Torsional levels of 3-fluoro-2-methylpropene

Let φ be the C(also bonded to H and H)–C–C–F dihedral angle of 3-fluoro-2-methylpropene (SMILES C=C(C)CF). In cm⁻¹, on 2π-periodic functions,

H = −(d/dφ)F(d/dφ) + V, F = 1.3 + 0.01 cos φ + 0.12 cos 2φ,
V = 544 + 91 cos φ − 36 cos 2φ − 505 cos 3φ + 19 cos 4φ − 11 cos 5φ.

V was fitted to MP2/def2-TZVP energies along a relaxed scan (rms error 10 cm⁻¹), and F to the inverse reduced moment of inertia; the rounded numbers define H. Let E₀ < E₁ < … be the levels whose states are even in φ. Bound the ground level E₀ and the spacings above it, and find what they prove about the shape of 3-fluoro-2-methylpropene. All claims are about this model, not about experiment.

Bounds, including derived ones, the tabulated min U and any figure marked "at least" or "at most", are rounded outwards (lower ones down, upper ones up). Percentages come from the printed numbers.

Between 0° and 180°, V peaks at 60° (1097.5) and 180° (952.0). The well at 0° has V = 102.000 and V″ = 4569.00, so its harmonic quantum is √(2·1.43000·4569.00) = 114.312 and its harmonic ground level 159.156. The well at 123° has V = 0.408 and V″ = 4613.46, so its harmonic quantum is √(2·1.24642·4613.46) = 107.241 and its harmonic ground level 54.029.

For any S(φ), Barta's inequality with exp S gives E₀ ≥ min U, where U = V − (FS′)′ − FS′². A cosine series S makes U a polynomial in cos φ, whose minimum is checked by Sturm's theorem.

S = −15.3 cos φ − 6.9 cos 2φ gives U ≈ 274.0 − 204.1 cos φ + 60.4 cos 2φ − 245.1 cos 3φ + 147.6 cos 4φ + 2.1 cos 5φ + 5.7 cos 6φ, with the minima 28.3 at 19° and 24.4 at 124°.

S = 0.13 cos φ + 1.381 cos 2φ + 4.98 cos 3φ gives a U with the minima 84 at 19°, 51.94 at 116° and 51.92 at 129°.

S = −12.752 cos φ − 6.58 cos 2φ + 1.83 cos 3φ − 0.76 cos 4φ gives a U with the minima 52.29 at 0°, 52.28 at 117° and 52.27 at 129°.

cosines in S | best min U found | distance to the upper bound 53.377960, relative to the zero-point energy 53.0 | time
1 | 0.4 | 100% | 60 ms
2 | 24.4 | 55% | 90 ms
3 | 51.9 | 2.8% | 100 ms
4 | 52.2 | 2.2% | 200 ms
6 | 53.283 | 0.18% | 300 ms
8 | 53.358 | 0.038% | 500 ms
12 | 53.3768 | 0.0022% | 1.2 s

Excited levels need another argument. Keep cos mφ for m ≤ M. Within the omitted waves H ≥ 1.17m², and only the first 5 of them couple back, so a finite matrix bounds every level from below. That floor passes E₂ only from m ≈ √(158.1/1.17) = 11.6. The upper ends are Ritz values, and the results after this table use M = 42. Rows that would repeat the one above are left out.

M | E₀ | E₂ | time
6 | [−91, 96] | [−30, 350] | 6 ms
12 | [25, 57] | [91, 174] | 10 ms
18 | [53.25, 53.45] | [158.04, 158.20] | 10 ms
24 | [53.37766, 53.37829] | [158.11798, 158.11813] | 20 ms
30 | [53.377959, 53.377960] | [158.118062, 158.118063] | 30 ms

In this table Barta's bound with 4 cosines is passed at M = 18. The lowest harmonic level, 54.029, is too high by at least 0.65.

With E₁ in [157.7772, 157.7773], the spacing E₁ − E₀ is 104.39 to 104.40. The same truncation works in the other sector, where the bounds are subtracted before rounding. Among sin mφ, the lowest level is at most 2×10⁻⁹ above E₀. E₀ is about 898.6 below the lowest peak, at 180°.

Which levels belong to the well at 0°? A Ritz vector's residual, over the certified distance to the neighbouring levels, bounds the error in any probability (Davis–Kahan), here by 9×10⁻⁵. The weights from 0° to 60°, with its symmetric images, are:

level | energy | weight
E₀ | [53.377959, 53.377960] | ≤ 0.001
E₁ | [157.7772, 157.7773] | ≤ 0.001
E₂ | [158.118062, 158.118063] | ≥ 0.999

So E₂ is the first of these levels to lie mostly in that range, and it is below the well's rim, 1097.5. That conformer of 3-fluoro-2-methylpropene is 104.74 to 104.75 cm⁻¹ above the ground level. Against the well at 123°, the minima alone would say 101.59, and the harmonic levels 105.13.

Gaps and ratios use the printed bounds unless stated. Intermediate decimals and uncertified values are each rounded from full precision, but the harmonic levels and the differences between wells use the printed ones.